Quantum bond vibrations in a C₁₈H₁₂ skeleton with one four-membered ring, one six-membered ring and two seven-membered rings

In a Su–Schrieffer–Heeger model without Coulomb terms, 18 π electrons in all, each of spin ½, move on 18 carbon atoms, bonded along 1–2–3–4–5–6–7–1, 2–18–17–3, 4–11–12–13–14–15–16–10–11, 5–8–9–10. The one-electron matrix h has −t on each of the 21 bonds, and each t is the coordinate of its own untruncated oscillator, with the potential (t − 1)²/κ and the quantum ω. In units of an unstrained bond's hopping, κ = 0.8 and ω = 0.2. Enclose the ground energy E, counted from the free oscillators' zero-point energy.

Bounds are rounded outwards (lower ones down, upper ones up), and both terms of a bond's energy are rounded so as to lower it. The tables' gaps come from the printed numbers.

At t = 1, det(x + h) = x¹⁸ − 21x¹⁶ + 178x¹⁴ − 788x¹² − 4x¹¹ + 1968x¹⁰ + 42x⁹ − 2790x⁸ − 152x⁷ + 2137x⁶ + 226x⁵ − 772x⁴ − 130x³ + 91x² + 18x − 1. The occupied Hückel levels are −2.514, −2.157, −1.811, −1.532, −1.443, −1.169, −0.923, −0.438, −0.046, which before rounding give −24.065. A Lewis structure that doubles 1–7, 2–18, 3–17, 4–11, 5–6, 8–9, 10–16, 12–13, 14–15, at t = 1.8, gives E ≤ −9·2.8 = −25.2.

At any geometry the electrons' energy is at least −tr|X|, with X = h − μ, and tr|X| ≤ tr(A + XA⁻¹X)/2 for every matrix A > 0. That is quadratic in the t's, so H lies above a set of softened harmonic oscillators. For μ = 0 and a diagonal A, each atom adds −A/2. A bond gains −ct², with c the mean of 1/A on its two atoms, and its ground energy is −c/(1 − κc) + (ω/2)(√(1 − κc) − 1).
A = 2.3, as in McClelland's bound, gives E ≥ −18·1.15 − 21(0.6667 + 0.0193) = −35.106. Better, take A = 2.2 on the twelve atoms with two bonds and 2.6 on the six atoms with three bonds:
eight bonds of type 2–2: c = 5/11, 1 − κc = 7/11, energy −0.7143 − 0.0203
eight bonds of type 2–3: c = 60/143, 1 − κc = 95/143, energy −0.6316 − 0.0185
five bonds of type 3–3: c = 5/13, 1 − κc = 9/13, energy −0.5556 − 0.0168
So E ≥ −(12·2.2 + 6·2.6)/2 − 8·0.7346 − 8·0.6501 − 5·0.5724 = −34.9396.

From above, relaxing the bonds to t = 1 + κp, with p the bond order, moves the levels to −3.58, −3.11, −2.66, −2.31, −2.15, −1.73, −1.42, −0.73, −0.15, at an elastic cost of 5.837. From the unrounded levels, that determinant gives E ≤ −29.833, and mixing in states with one phonon and one electron–hole pair gives E ≤ −29.995 (40 ms). The unrounded levels' HOMO–LUMO gap goes from 0.360 to 0.665. The tables give upper minus lower bound relative to the upper bound's gain over Hückel, here 5.930. The choice A = |X|, with μ at the Fermi level, makes the inequality exact at one geometry. At the relaxed one its diagonal is 1.94, 2.11, 1.99, 2.23, 2.21, 1.92, 1.95, 1.94, 1.93, 2.23, 2.20, 1.84, 1.96, 1.88, 1.96, 1.86, 1.81, 1.72. The first two rows are worked above, and the last bound is a separate certificate with a full matrix A.
A | E ≥ | gap
a number | −35.106 | 86%
by number of bonds | −34.9396 | 83%
|X| with every t ≈ 1.46 | no bound: the oscillators are unstable | undefined
|X| at the relaxed geometry | no bound: the oscillators are unstable | undefined
optimized (50 ms) | −30.710 | 12%

The optimized A leaves frequencies of 0.22 to 0.84 times ω. Against the determinant it loses 0.877, 14% of that in the potential's minimum and 86% in zero-point energy, while the phonon admixture gains 0.162. Uncertified:
bonds | Hückel p | relaxed t | mean t in the lower bound
1–2 | 0.71 | 1.63 | 1.57
1–7 | 0.56 | 1.38 | 1.42
2–3 | 0.22 | 1.11 | 1.20
2–18 | 0.54 | 1.39 | 1.33
3–4 | 0.62 | 1.54 | 1.47
3–17 | 0.58 | 1.43 | 1.38
4–5 | 0.47 | 1.36 | 1.37
4–11 | 0.47 | 1.34 | 1.37
5–6 | 0.52 | 1.37 | 1.39
5–8 | 0.58 | 1.50 | 1.45
6–7 | 0.72 | 1.63 | 1.58
8–9 | 0.69 | 1.53 | 1.55
9–10 | 0.57 | 1.49 | 1.44
10–11 | 0.48 | 1.37 | 1.38
10–16 | 0.53 | 1.40 | 1.41
11–12 | 0.61 | 1.52 | 1.45
12–13 | 0.63 | 1.47 | 1.51
13–14 | 0.66 | 1.57 | 1.51
14–15 | 0.60 | 1.44 | 1.46
15–16 | 0.70 | 1.59 | 1.55
17–18 | 0.56 | 1.53 | 1.54

one change | range of relaxed t | E ≥, relaxed A | E ≥, optimized A | E ≤ | gap
ω = 0.03 | as above | unstable | −30.021 | −29.861 | 2.8%
ω = 0.3 | as above | unstable | −31.073 | −30.063 | 17%
ω = 0.5 | as above | unstable | −31.743 | −30.179 | 26%
ω = 1 | as above | unstable | −33.228 | −30.407 | 44%
κ = 0.1 | 1.02 to 1.07 | −24.929 | −24.923 | −24.809 | 15%
κ = 0.2 | 1.04 to 1.15 | −25.786 | −25.767 | −25.551 | 15%
κ = 0.3 | 1.05 to 1.22 | −26.638 | −26.601 | −26.293 | 14%
κ = 1.2 | 1.26 to 2.03 | unstable | −33.990 | −33.008 | 11%
κ = 1.5 | 1.35 to 2.33 | unstable | −36.466 | −35.348 | 9.9%